A lower bound worked in full for AsS at 4 Å, (3e, 4o)

The bond is stretched from 2.02 to 4 Å. H is the Coulomb Hamiltonian of 3 electrons in the 4 natural orbitals of a ²B₁ CASSCF/cc-pVDZ solution, with 23 inner orbitals (12 a₁, 1 a₂, 5 b₁, 5 b₂) kept full.

Orbitals (C2v labels; main atomic weights; outer means beyond the valence shells):
1 (a₁): σ; As 4p 52%, S 3p 48%
2 (b₁): As 4pπ
3 (a₁): σ*; S 3p 52%, As 4p 48%
4 (b₂): outer As dπ

With E_pq = Σ_σ a†_pσ a_qσ, and leaving out the constant energy of the nuclei and inner orbitals, H = Σ h_pq E_pq + ½ Σ (pq|rs)(E_pq E_rs − δ_qr E_ps). The integrals below, rounded to whole millihartrees (mEh), define this finite model, whose lower bounds say nothing about the continuum. Those not related to them by permutation symmetry are zero.
h₁₁ = −809, h₂₂ = −898, h₃₃ = −767, h₄₄ = −161, h₁₃ = −118
(11|11) = 287, (22|22) = 403, (33|33) = 297, (44|44) = 316, (11|22) = 246, (11|33) = 291, (11|44) = 272, (22|33) = 245, (22|44) = 297, (33|44) = 273
(12|12) = 12, (13|13) = 147, (14|14) = 33, (23|23) = 12, (24|24) = 7, (34|34) = 31
(11|13) = −12, (12|23) = 12, (13|22) = 112, (13|33) = −21, (13|44) = 53, (14|34) = 15

Enclose its lowest doublet energy E by a trial state and a certificate short enough to check.

Energy bounds are rounded outwards (lower ones down, upper ones up), and floors on eigenvalues and the certificate's constant are rounded down. Gaps come from the printed energies.

The determinant Φ with occupations |2100⟩ has E₀ = 2h₁₁ + h₂₂ + (11|11) + 2(11|22) − (12|12) = −1749. These orthogonal functions have its spin:
E₃₁²Φ/2, with coupling to Φ (13|13) = 147, lies −2h₁₁ + 2h₃₃ − (11|11) + (33|33) − 2(11|22) + 2(22|33) + (12|12) − (23|23) = 92 above it
E₃₂E₂₁Φ, with squared norm 2 and coupling to Φ h₁₃ + (11|13) + (12|23) + (13|22) = −6
On Φ and these, H − E₀ has the lower triangle [0; 147, 92; −6, −51, −21]. The coefficients 1, −0.76, −0.16 give E ≤ −1749 − 181.3216/1.6288 ≤ −1860.32. Full CI, which is numerically exact, gives E ≤ −1867.502, so the correlation energy E₀ − E is 118.502 mEh.

On 3 electrons, H is a sum over pairs of K = (h + h′)/2 + v, where h and h′ act on the pair's two electrons and v is their repulsion. A doublet has on average 1.5 singlet and 1.5 triplet pairs. Each costs at least K's lowest eigenvalue for its spin (the D condition). The normalized pair 11 has 2×(−809)/2 + 287 = −522.0, and 12 has (−809 − 898)/2 + 246 ± 12. Here are K's blocks, as rounded lower triangles, each with a floor on its eigenvalues that was proved by exact elimination.
Singlet 11, 13, 22, 33, 44: [−522.0; −100.4, −350.0; 12.0, 17.0, −495.0; 147.0, −113.1, 12.0, −470.0; 33.0, 21.2, 7.0, 31.0, 155.0] ≥ −645.5
Singlet 12, 23: [−595.5; 65.0, −575.5] ≥ −651.3
Singlet 14, 34: [−180.0; 9.0, −160.0] ≥ −183.5
Singlet 24: −225.5
Triplet 12, 23: [−619.5; −41.0, −599.5] ≥ −651.8
Triplet 13: −644.0
Triplet 14, 34: [−246.0; −21.0, −222.0] ≥ −258.2
Triplet 24: −239.5
So E ≥ −1.5×651.3 − 1.5×651.8 ≥ −1954.7, a gap of 74% of the correlation energy.

Holes give the Q condition. The full shell has the Fock elements F₁₁ = −809 + 287 + 2×246 − 12 + 2×291 − 147 + 2×272 − 33 = 904, F₂₂ = −898 + 403 + 2×246 − 12 + 2×245 − 12 + 2×297 − 7 = 1050, F₃₃ = −767 + 297 + 2×291 − 147 + 2×245 − 12 + 2×273 − 31 = 958, F₄₄ = −161 + 316 + 2×272 − 33 + 2×297 − 7 + 2×273 − 31 = 1768 and F₁₃ = 152, and the energy tr(h + F) = 2045. Its 5 holes have −F for h and the same repulsion, and form 4 singlet and 6 triplet pairs.
Singlet 11, 13, 22, 33, 44: [−165.0; −70.7, −27.5; 12.0, 17.0, −122.0; 147.0, −83.4, 12.0, −182.0; 33.0, 21.2, 7.0, 31.0, −568.0] ≥ −573.6
Singlet 12, 23: [−230.5; 86.0, −245.0] ≥ −324.1
Singlet 14, 34: [−363.0; 30.0, −377.5] ≥ −401.2
Singlet 24: −400.5
Triplet 12, 23: [−254.5; −62.0, −269.0] ≥ −324.2
Triplet 13: −321.5
Triplet 14: −429.0
Triplet 24: −414.5
Triplet 34: −439.5
So E ≥ 2045 − 4×573.6 − 6×439.5 = −2886.4, a gap of 860%.

Subtracting squares first does better. Let γ_pq = ⟨E_pq⟩ and Γ_pq,rs = Σ_στ ⟨a†_pσ a†_qτ a_sτ a_rσ⟩ = Γ_qp,sr = Γ_rs,pq in a real state, so that ⟨H⟩ = Σ h_pq γ_pq + ½ Σ (pr|qs) Γ_pq,rs. ‖B‖² is ⟨B†B⟩ summed over any spin components, and P†_pq = a†_p↑a†_q↓ + a†_q↑a†_p↓ (one term if p = q).
s₁ = ‖P†₁₁ + 0.71P†₃₃ − 0.61P†₁₃‖² = 2.2483 − 1.3721γ₁₁ − 0.8762γ₃₃ + 2.0862γ₁₃ + 0.5Γ₁₁,₁₁ + 0.3721Γ₁₃,₁₃ + 0.3721Γ₁₃,₃₁ + 0.25205Γ₃₃,₃₃ − 1.22Γ₁₁,₁₃ + 0.71Γ₁₁,₃₃ − 0.8662Γ₁₃,₃₃
s₂ = ‖E₂₁ + E₂₃‖² = γ₁₁ + γ₃₃ + 2γ₁₃ + Γ₁₂,₂₁ + Γ₂₃,₃₂ + 2Γ₁₂,₂₃

In ⟨H⟩ − 81.9s₁ − 3.5s₂, these coefficients change:
constant: −2.2483×81.9 ≥ −184.14
γ₁₁: −809 + 1.3721×81.9 − 3.5 ≈ −700.13
γ₃₃: −767 + 0.8762×81.9 − 3.5 ≈ −698.74
γ₁₃: −236 − 2.0862×81.9 − 2×3.5 ≈ −413.86
Γ₁₁,₁₁: 143.5 − 0.5×81.9 = 102.55
Γ₁₂,₂₁: 12 − 3.5 = 8.5
Γ₁₃,₁₃: 291 − 0.3721×81.9 ≈ 260.53
Γ₁₃,₃₁: 147 − 0.3721×81.9 ≈ 116.53
Γ₂₃,₃₂: 12 − 3.5 = 8.5
Γ₃₃,₃₃: 148.5 − 0.25205×81.9 ≈ 127.86
Γ₁₁,₁₃: −24 + 1.22×81.9 ≈ 75.92
Γ₁₁,₃₃: 147 − 0.71×81.9 ≈ 88.85
Γ₁₂,₂₃: 24 − 2×3.5 = 17
Γ₁₃,₃₃: −42 + 0.8662×81.9 ≈ 28.94
Sharing each, unrounded, among its equal moments gives new integrals, and a new K.
Singlet 11, 13, 22, 33, 44: [−495.03; −92.64, −322.38; 12.00, 16.97, −495.00; 88.85, −125.86, 12.00, −443.03; 33.00, 21.21, 7.00, 31.00, 155.00] ≥ −561.79
Singlet 12, 23: [−544.56; 17.04, −544.87] ≥ −561.76
Singlet 14, 34: [−125.56; −35.46, −125.87] ≥ −161.19
Singlet 24: −225.50
Triplet 12, 23: [−561.56; −0.04, −561.87] ≥ −561.88
Triplet 13: at least −555.44
Triplet 14, 34: [−191.56; −65.46, −187.87] ≥ −255.21
Triplet 24: −239.50
So E ≥ −184.14 − 1.5×561.79 − 1.5×561.88 ≥ −1869.65, a gap of 1.8%, and with the short trial state −1869.65 ≤ E ≤ −1860.32.

What each square buys, with the weights optimized afresh each time:
square | E ≥ with those up to it | E ≥ with all but it
s₁ | −1873.1 | −1954.5
s₂ | −1869.6 | −1873.1

A semidefinite program over all squares of aa, a†a† and a†a (DQG) certifies −1868.533 (a gap of 0.87%, in 0.03 s). Adding T1 and T2′, the sums of two squares of cubic operators whose three-electron terms cancel, gives −1867.503 (exact but for rounding).